Testing a 2-RDM bound against second-order perturbation theory: the π electrons of the molecule C=C(C)C(=O)Cl

The molecule C₄H₅ClO (SMILES C=C(C)C(=O)Cl, with its heavy atoms numbered from the left). Bond lengths in Å: C1–C2 1.33; C4–O 1.19. We keep 6 electrons in 5 localized RHF/6-31G orbitals, and freeze the other 48. Filled in the mean field: 1 = π(C4–O), 2 = p(Cl), 3 = π(C1–C2). Empty: 4 = π*(C4–O), 5 = π*(C1–C2).

H = Σ h_pq E_pq + ½ Σ (pq|rs)(E_pq E_rs − δ_qr E_ps), where E_pq = a_p†a_q + b_p†b_q, and a and b annihilate up and down electrons. Our bounds are for this finite model, defined by these rounded integrals, with h_pq = h_qp, (pq|rs) = (qp|rs) = (rs|pq) and all others zero. Repulsion integrals under 8 were replaced by their mean field. All energies are in millihartree.
h11 = −2047, h22 = −1775, h33 = −1664, h44 = −1685, h55 = −1312, h12 = −33, h13 = −95, h14 = −25, h15 = −16, h23 = −38, h24 = −57, h25 = −11, h34 = −79, h35 = 120, h45 = 70
(11|11) = 585, (11|22) = 223, (11|33) = 230, (11|44) = 513, (11|55) = 218, (22|22) = 512, (22|33) = 166, (22|44) = 260, (22|55) = 159, (33|33) = 439, (33|44) = 267, (33|55) = 455, (44|44) = 538, (44|55) = 252, (55|55) = 501
(13|13) = 8, (14|14) = 154, (24|24) = 18, (34|34) = 24, (35|35) = 134, (45|45) = 10
(11|12) = −13, (11|13) = 13, (11|14) = −100, (11|15) = 33, (11|23) = 9, (11|24) = 47, (11|34) = 49, (11|35) = −24, (11|45) = −12, (22|13) = 14, (22|14) = 32, (22|24) = −49, (22|25) = 11, (22|34) = 20, (22|35) = −27, (33|13) = −10, (33|14) = 36, (33|15) = −15, (33|24) = 18, (33|34) = −39, (33|35) = −19, (33|45) = 19, (44|13) = 27, (44|15) = 23, (44|23) = 11, (44|24) = 45, (44|34) = 55, (44|35) = −44, (55|13) = −15, (55|14) = 31, (55|15) = −21, (55|23) = −8, (55|24) = 16, (55|34) = −47, (55|45) = 17
(12|14) = 24, (13|14) = 21, (13|34) = 11, (13|35) = −13, (14|15) = −14, (14|34) = 8, (14|35) = −14, (14|45) = 15, (15|35) = −13, (35|45) = −30

To see why a bound on the energy E of the lowest singlet is loose, we weaken the correlation. Let F = Σ ε_p n_p, where ε is the diagonal of the Fock matrix, and replace H by F + λ(H − F). Does the bound get the energy right to second order in λ, and which conditions make it do so? The variational 2-RDM (two-electron reduced density matrix) lower bound, or bootstrap, is a semidefinite program. Its unknowns are the one- and two-body moments (expectation values), and it minimizes ⟨H⟩ under conditions that the true state meets. The moments that it finds, the minimizer, need not be those of any state. They can be taken real, and averaged over spin rotations. We start with the sum rules ⟨N⟩ = 6, ⟨E_pq N⟩ = 6⟨E_pq⟩ and ⟨S²⟩ = 0, and with ⟨O†O⟩ ≥ 0 for every O that removes two electrons (the P condition), adds two (Q) or moves one (G). At each step we try further conditions, shortlist them by their results, and from that list keep the cheapest that gains at least three quarters as much as the best, as λ → 0 when we aim at weak coupling and otherwise at λ = 1.

For orbital 1, say, α1 = a1†a1, β1 = b1†b1, α1′ = 1 − α1, n1 = E11, m1 = 2 − n1, S1 is its spin, and z1 and d1 project on zero and double occupation. A configuration lists the number of electrons in each orbital. The upper bound comes from a trial state, here the lowest singlet eigenvector, at −7032.816. Its main configurations, with their weights rounded down, are 22200 92.3%, 22002 3.4%, 02220 3.0%, 12210 0.24%, 02211 0.19%, 12102 0.17%. Numbers are computed in floating point unless they are called proved. Proved bounds are rounded outwards. Unproved energies and gains can be off by 1 in their last digit, as we round them so that they add up. Working uses the printed numbers, an expectation value given without working uses the unrounded moments, and a 0 may be a small number rounded.

The ε_p = h_pp + Σ_i [2(pp|ii) − (pi|pi)], summed over filled i, are −564, −485, −441, 199 and 218. The mean-field determinant has ⟨H⟩ = −6976.
Second-order perturbation theory lowers the energy by λ² times the sum over excitations of a squared matrix element divided by the rise in F. That is 154²/1526 ≈ 15.54 for 11→44, 134²/1318 ≈ 13.62 for 33→55, 4·14²/1422 ≈ 0.55 for 13→45, 24²/1280 ≈ 0.45 for 33→44, 2·14²/1545 ≈ 0.25 for 11→45, 18²/1368 ≈ 0.24 for 22→44, 2·13²/1441 ≈ 0.23 for 13→55, 2·8²/1403 ≈ 0.09 for 13→44 and 0.01 for the rest, which add up to 30.98.

At λ = 1, ½ and ¼, the lowest singlet's energy less the determinant's, divided by λ², is −56.816, −39.727 and −34.757. The gaps that P, Q and G leave, divided by λ², are 1.084, 0.469 and 0.294. Their limit as λ → 0 comes from another semidefinite program, for the first- and second-order changes in the moments, and is 0.189. It isn't zero, so P, Q and G get even the second-order energy wrong.

Step 1. We aim at weak coupling, and look at λ = ¼, with the lowest eigenvector there as the trial state. We show a few of the moments, rounded, in units of 10⁻⁶. We mostly pick ones that differ a lot from the trial state's, or that a test below depends on.
moment | meaning | trial state | minimizer
m1m3 | holes in π(C4–O) times holes in π(C1–C2) | 48 | 709
m1n5 | holes in π(C4–O) times electrons in π*(C1–C2) | 95 | 728
m3n4 | holes in π(C1–C2) times electrons in π*(C4–O) | 122 | 780
n4n5 | electrons in π*(C4–O) times electrons in π*(C1–C2) | 46 | 750
E43² | a pair from π(C1–C2) to π*(C4–O) | −9215 | −11463
E13E54 | electrons from π(C1–C2) to π(C4–O) and from π*(C4–O) to π*(C1–C2) | 237 | −420
E51E43 | electrons from π(C4–O) to π*(C1–C2) and from π(C1–C2) to π*(C4–O) | −5192 | −18002
Against the trial state, the minimizer changes the terms of H that move no electrons by +0.021. Among the others, it saves most on moving a pair from π(C1–C2) to π*(C4–O) (−0.013), then two electrons from π(C4–O) and π(C1–C2) to π*(C4–O) and π*(C1–C2) (−0.012), then two electrons from π(C4–O) to π*(C4–O) and π*(C1–C2) (−0.008).
With K = n4 + n5 electrons excited, ⟨K(K − 1)⟩/⟨K⟩ would be 1 for double excitations alone. It is 1.00 in the trial state and 1.41 in the minimizer, whose excitations come in larger bunches.

To leading order, a double excitation's probability is the square of its amplitude, the moment that moves two electrons from given filled to given empty spin orbitals. So the sum of those squares, divided by half the number of excited electrons, should be at most 1 to that order. It is 0.998 in the trial state and 1.038 in the minimizer, which gets more amplitude than it pays for in excited electrons.

To find the numbered tests, we scan thousands of simple inequalities at the minimizer, and pick a few that it breaks, favouring short ones with a large estimated gain.

Erdahl's T2 condition is ⟨O†O + OO†⟩ ≥ 0 for any sum O of products of a creator followed by two annihilators. The three-body terms cancel.
(1) This tests the amplitude for moving two electrons from π(C1–C2) and π*(C4–O) to π(C4–O) and π*(C1–C2) with the T2 operators u = E43a5 and v = E13a3, writing (u,v) for ⟨u†v + vu†⟩.
(u,u) = ⟨n5 + ½ m3n4 − ½ m3n5 − ½ n4n5 − 2 S3·S4⟩ = 1760 + ½(780) − ½(3447) − ½(750) − 2(0) = 51.5
(v,v) = ⟨½ m1 + z3 − ½ m1m3⟩ = ½(1700) + 863 − ½(709) = 1358.5
(u,v) = ⟨−½ E13E54 − ½ E53E14⟩ = −½(−420) − ½(−634) = 527
For O = 4u − v, (O,O) = 16(51.5) + 1358.5 − 8(527) = −2033.5, which is impossible. The trial state gives 1803.

T1 is like T2, but for products of three annihilators. T2′ extends T2 by letting each of its two squares add its own single annihilators, on any of the same orbitals, to O. Braces limit O to some orbitals. Three sets in braces give the orbitals for each of O's three factors. Doublet or quartet limits O to that spin.
A condition's cost is its number of Lagrange multipliers: one for an equation or inequality, and r(r + 1)/2 for each spin block with r rows, which makes 1000 for P, Q and G.
Several candidates are chosen in advance, with each factor on all the filled or all the empty orbitals. They include two blocks of T2′ that we already expect, together, to get the second order right. To search for good orbitals for another condition, we estimate the gains of many choices at the λ that we look at, solve with up to three of the most promising, and list the best at that λ. Other candidates may just take the orbitals of a numbered test. In all we solve with 16 conditions, and list 11.
condition | cost | gap/λ² at 1 | at ½ | at ¼ | as λ → 0
T2 on {1,4}†{3}{3,5} | 24 | 1.082 | 0.422 | 0.237 | 0.139
T2 on {1,2,3}†{4,5}{4,5} | 84 | 1.084 | 0.469 | 0.294 | 0.189
T2′ on {1,2,3}†{4,5}{4,5} | 259 | 0.991 | 0.349 | 0.126 | 0.003
quartet T2 on {1,3,4,5} | 300 | 0.178 | 0.020 | 0.004 | 0.000
T2 on {4,5}†{1,2,3}{4,5} | 378 | 0.882 | 0.303 | 0.116 | 0.034
T2′ on {4,5}†{1,2,3}{1,2,3} | 427 | 0.966 | 0.331 | 0.120 | 0.012
T2′ on {1,3,4}†{1,3}{4,5} | 606 | 0.701 | 0.156 | 0.038 | 0.006
doublet T2 on {1,3,4}†{4,5}{1,3,4,5} | 666 | 0.401 | 0.072 | 0.021 | 0.006
T2′ on {1,2,3}†{4,5}{4,5} plus T2′ on {4,5}†{1,2,3}{1,2,3} | 686 | 0.954 | 0.330 | 0.118 | 0.000
doublet T1 | 820 | 0.070 | 0.015 | 0.003 | 0.000
T2 on {1,2,3}†{1,2,3}{4,5} | 837 | 0.856 | 0.294 | 0.080 | 0.015
The cheapest that gets the second order right, to these digits, is quartet T2 on {1,3,4,5}. We keep T2′ on {1,2,3}†{4,5}{4,5}.

Step 2. We aim at full strength, and look at λ = 1. The unit is now 10⁻⁴.
moment | meaning | trial state | minimizer
m1n5 | holes in π(C4–O) times electrons in π*(C1–C2) | 133 | 343
m3n4 | holes in π(C1–C2) times electrons in π*(C4–O) | 83 | 308
m3n5 | holes in π(C1–C2) times electrons in π*(C1–C2) | 1510 | 1537
n4n5 | electrons in π*(C4–O) times electrons in π*(C1–C2) | 82 | 299
E43² | a pair from π(C1–C2) to π*(C4–O) | −257 | −612
Against the trial state, the minimizer changes the terms of H that move no electrons by +1.58. Among the others, it saves most on moving a pair from π(C1–C2) to π*(C4–O) (−0.85), then an electron from π(C1–C2) to π*(C4–O) (−0.64), then two electrons from π(C4–O) and π(C1–C2) to π*(C4–O) and π*(C1–C2) (−0.46).
⟨K(K − 1)⟩/⟨K⟩ is 1.32, against 1.04 in the trial state.

(2) This tests the amplitude for moving two electrons from π(C1–C2) and π*(C4–O) to π(C4–O) and π*(C1–C2) with the T1 operators u = a1a3b5, v = a1a5b5 and w = a3b3a4.
(u,u) = ⟨α1α3β5 + α1′α3′β5′⟩ = ⟨½ n5 + ¼ m1m3 − ¼ m1n5 − ¼ m3n5 + ⅓ S1·S3 − ⅓ S1·S5 − ⅓ S3·S5⟩ = ½(816) + ¼(285) − ¼(343) − ¼(1537) + ⅓(−13) − ⅓(−7) − ⅓(−7) ≈ 9.6
(v,v) = ⟨α1α5β5 + α1′α5′β5′⟩ = ⟨½ m1 + d5 − ½ m1n5⟩ = ½(746) + 386 − ½(343) = 587.5
(w,w) = ⟨α3β3α4 + α3′β3′α4′⟩ = ⟨½ n4 + z3 − ½ m3n4⟩ = ½(733) + 379 − ½(308) = 591.5
(u,v) = ⟨−a5†a3α1′ + a5†a3β5⟩ = ⟨½ E53n5 − ⅙ E53m1 − ⅙ E51E13⟩ = ½(−79) − ⅙(99) − ⅙(86) ≈ −70
(u,w) = ⟨a1†b5†b3a4⟩ = ⟨⅙ E13E54 + ⅓ E53E14⟩ = ⅙(−161) + ⅓(−140) = −73.5
(v,w) = 0
For O = 9u + v + w, (O,O) = 81(9.6) + 587.5 + 591.5 + 18(−70) + 18(−73.5) + 2(0) ≈ −626, which is impossible. The trial state gives 384.

We solve with 8 conditions, and list 6.
condition | cost | gap/λ² at 1 | at ½ | at ¼ | as λ → 0
T1 on {1,3}{3,5}{4,5} | 88 | 0.602 | 0.210 | 0.062 | 0.001
T1 on {1,2,3}{1,2,3}{4,5} | 192 | 0.855 | 0.291 | 0.088 | 0.000
T2′ on {4,5}†{1,2,3}{1,2,3} | 427 | 0.954 | 0.330 | 0.118 | 0.000
quartet T2 on {1,3,4,5}†{1,3,4,5}{2,3,4,5} | 820 | 0.064 | 0.008 | 0.002 | 0.000
all of T1 | 875 | 0.070 | 0.015 | 0.003 | 0.000
T2 on {1,3,4,5}†{1,5}{1,3,4,5} | 1386 | 0.178 | 0.023 | 0.005 | 0.000
The cheapest that gets the second order right, to these digits, is T1 on {1,2,3}{1,2,3}{4,5}. We keep quartet T2 on {1,3,4,5}†{1,3,4,5}{2,3,4,5}.

At λ = 1 the gap is now 0.064, and the error in the second-order energy has gone from 0.189 to 0.000. Leaving out each addition in turn would lose 0.000 and 0.927 at λ = 1. For comparison, P, Q and G would leave 0.070 with all of T1 at a cost of 875, or 0.000 with all of T2′ at a cost of 10455.

For the conditions that we kept, the Lagrange multipliers write H as a constant plus terms with nonnegative expectation values (a sum-of-squares certificate, too long to print). Rounding them and the trial state, checking in exact arithmetic and rounding the result outwards proves −7032.880 ≤ E ≤ −7032.815.
Evaluating the certificate in the trial state shows where the remaining gap is, rounded so as to add up: 0.019 in P, 0.012 in Q, 0.014 in G and 0.019 in quartet T2 on {1,3,4,5}†{1,3,4,5}{2,3,4,5}. The other condition has under 0.001.